A moment hierarchy for spins 5/2 on a 14-site fragment of the body-centred cubic lattice

All 14 sites have spin s = 5/2. H = Σ J Sᵢ·Sⱼ over 20 bonds:
J = 1 on 1–3, 1–5, 2–4, 2–5, 3–6, 4–7, 5–6, 5–7, 5–8, 5–9, 6–10, 7–10, 8–10, 8–11, 9–10, 9–12, 10–13, 10–14, 11–13, 12–14
It has 7.8×10¹⁰ states and 8 site symmetries. Enclose its ground-state energy E₀.

Bounds, including those in the coupled state's steps, are rounded outwards (lower ones down, upper ones up). Gaps and percentages come from the printed bounds.

Luttinger–Tisza. As a matrix, J + diag(μ) ⪰ 0 for μ = 2 on {1,2,3,4,11,12,13,14}, 6 on {5,10} and 3 on {6,7,8,9}. Then H + ½Σ μSᵢ² is a sum of squares, and E₀ ≥ −½Σ μ s(s+1) = −½(8×2×8.75 + 2×6×8.75 + 4×3×8.75) ≥ −175.00. With s² instead, unentangled states have ⟨H⟩ ≥ −125.00.

Or split H into solvable pieces and their symmetry images, and add up the minima. S(A) sums the spins on the sites A:
  S₅·S(1,2,6,7,8,9) ≥ −(5/2)×(15 + 1) = −40; likewise S₁₀·S(6,7,8,9,13,14)
  S₃·S(1,6) ≥ −(5/2)×(5 + 1) = −15; likewise S₄·S(2,7), S₁₁·S(8,13) and S₁₂·S(9,14)
So E₀ ≥ −2×40 − 4×15 = −140. Luttinger–Tisza's optimum would make S₅·S(1,2,6,7,8,9) ≈ −52, below its minimum.

From above, couple spins of sizes a and b to c (a ⊗ b → c), step by step. In a coupled state Sᵢ acts as gᵢS(A) (projection theorem), with g = 1 at first. Joining A to B adds the energy K times the product S(A)·S(B), where K = Σ J gᵢgⱼ over the bonds between them:
  Align S(1,2,7) to 15/2: g = 1/3.
  Align S(3,5) to 5: g = 1/2.
  Align S(6,8,9) to 15/2: g = 1/3.
  Align S(10,11,12) to 15/2: g = 1/3.
  Align S(13,14) to 5: g = 1/2.
  S(1,2,7) with S₄, 15/2 ⊗ 5/2 → 5: product (30 − 63.75 − 8.75)/2 = −21.25, K = 2×1×(1/3) = 2/3, energy −85/6; g scales by (63.75 − 21.25)/30 = 17/12 and −5/12.
  S(1,2,4,7) with S(6,8,9), 5 ⊗ 15/2 → 25/2: product (168.75 − 30 − 63.75)/2 = 37.5, K = 0, energy 0; g scales by (30 + 37.5)/168.75 = 2/5 and 3/5.
  S(1,2,4,6,7,8,9) with S(3,5), 25/2 ⊗ 5 → 15/2: product (63.75 − 168.75 − 30)/2 = −67.5, K = 4×1×(17/90)×(1/2) + 4×1×(1/5)×(1/2) = 7/9, energy −52.5; g scales by (168.75 − 67.5)/63.75 = 27/17 and −10/17.
  S(1…9) with S(13,14), 15/2 ⊗ 5 → 25/2: product (168.75 − 63.75 − 30)/2 = 37.5, K = 0, energy 0; g scales by (63.75 + 37.5)/168.75 = 3/5 and 2/5.
  S(1…9,13,14) with S(10,11,12), 25/2 ⊗ 15/2 → 5: product (30 − 168.75 − 63.75)/2 = −101.25, K = 5×1×(81/425)×(1/3) + 1×(9/50)×(1/3) + 4×1×(1/5)×(1/3) = 1643/2550, energy < −65.236.
So E₀ ≤ −85/6 − 52.5 − 65.236 < −131.90, with S = 5.

Matrix-product states of spin 5 keeping 10, 30, 100 and 300 multiplets (22 s) certify E₀ ≤ −135.93, −136.33, −136.3457 and −136.3456. From below, minimize ⟨H⟩ over moments that obey ⟨O†O⟩ ≥ 0 for O in a growing span of operators, and two commutator conditions that any ground state meets. Quadratics are Sᵢ·Sⱼ, Sᵢ×Sⱼ and the symmetric traceless tensors SᵢᵃSⱼᵇ (also with i = j). Gaps are relative to the best trial energy, −136.3457:
  the identity and the 14 spins, which is Luttinger–Tisza with the best μ (22 moments, <0.1 s): E₀ ≥ −175.00, gap 28%
  + quadratics on the 20 bonds (178 moments, 0.1 s): E₀ ≥ −138.09, gap 1.3%
  + quadratics on 53 pairs within distance 2 (506 moments, 0.5 s): E₀ ≥ −136.61, gap 0.19%
  + quadratics on all 91 pairs (704 moments, 1 s): E₀ ≥ −136.50, gap 0.11%
  + ⟨[H, Sᵢ·Sⱼ×Sₖ]⟩ = 0 (704 moments, 2 s): E₀ ≥ −136.48, gap 0.098%
  + ⟨[O†, [H, O]]⟩ ≥ 0 (704 moments, 4 s): E₀ ≥ −136.45, gap 0.076%
  + Sᵢ(Sⱼ·Sₖ) and Sᵢ·Sⱼ×Sₖ on connected sites (2570 moments, 17 s): E₀ ≥ −136.3534, gap 0.0056%
So −9.73953 ≤ E₀/14 ≤ −9.73897. Entanglement gains at least −125 + 136.3457 = 11.3457, and the enclosure's width, 0.0077, is 0.068% of that.

The quadratics gain 38.5 in reaching −136.50. That bound falls to −139.34 (7% of the gain lost) without Sᵢ·Sⱼ, falls to −162.32 (67% of the gain lost) without Sᵢ×Sⱼ and barely changes without the tensors.

Uncertified mean ⟨Sᵢ·Sⱼ⟩ in the last relaxation (trial state in brackets), for 34 of the 91 pairs:
  distance 1: −7.43 (−7.43) on 4 pairs like 1–3, −6.52 (−6.52) on 4 pairs like 1–5, −7.11 (−7.11) on 4 pairs like 3–6, −6.56 (−6.56) on 4 pairs like 5–6, −6.47 (−6.47) on 4 pairs like 5–8
  distance 2: 5.76 (5.76) on 2 pairs like 1–2, 6.20 (6.20) on 4 pairs like 1–6
  distance 3: −5.69 (−5.70) on 4 pairs like 1–4
  distance 4: 5.60 (5.60) on 4 pairs like 1–13
The pieces' gap of 2.7% arises as the trial state's unrounded correlations give S₅·S(1,2,6,7,8,9) ≈ −39.09 against −40 and S₃·S(1,6) ≈ −14.54 against −15.

With ⟨H⟩ at most the trial energy, quadratics and commutators certify that in any ground state ⟨Sᵢ·Sⱼ⟩, averaged over the 4 pairs like 5–8, is in [−6.51, −6.41], below the unentangled limit −6.25. Likewise 29.6 ≤ S(S+1) ≤ 31, so the total spin is 5. As no loop is frustrated, Lieb–Mattis agrees.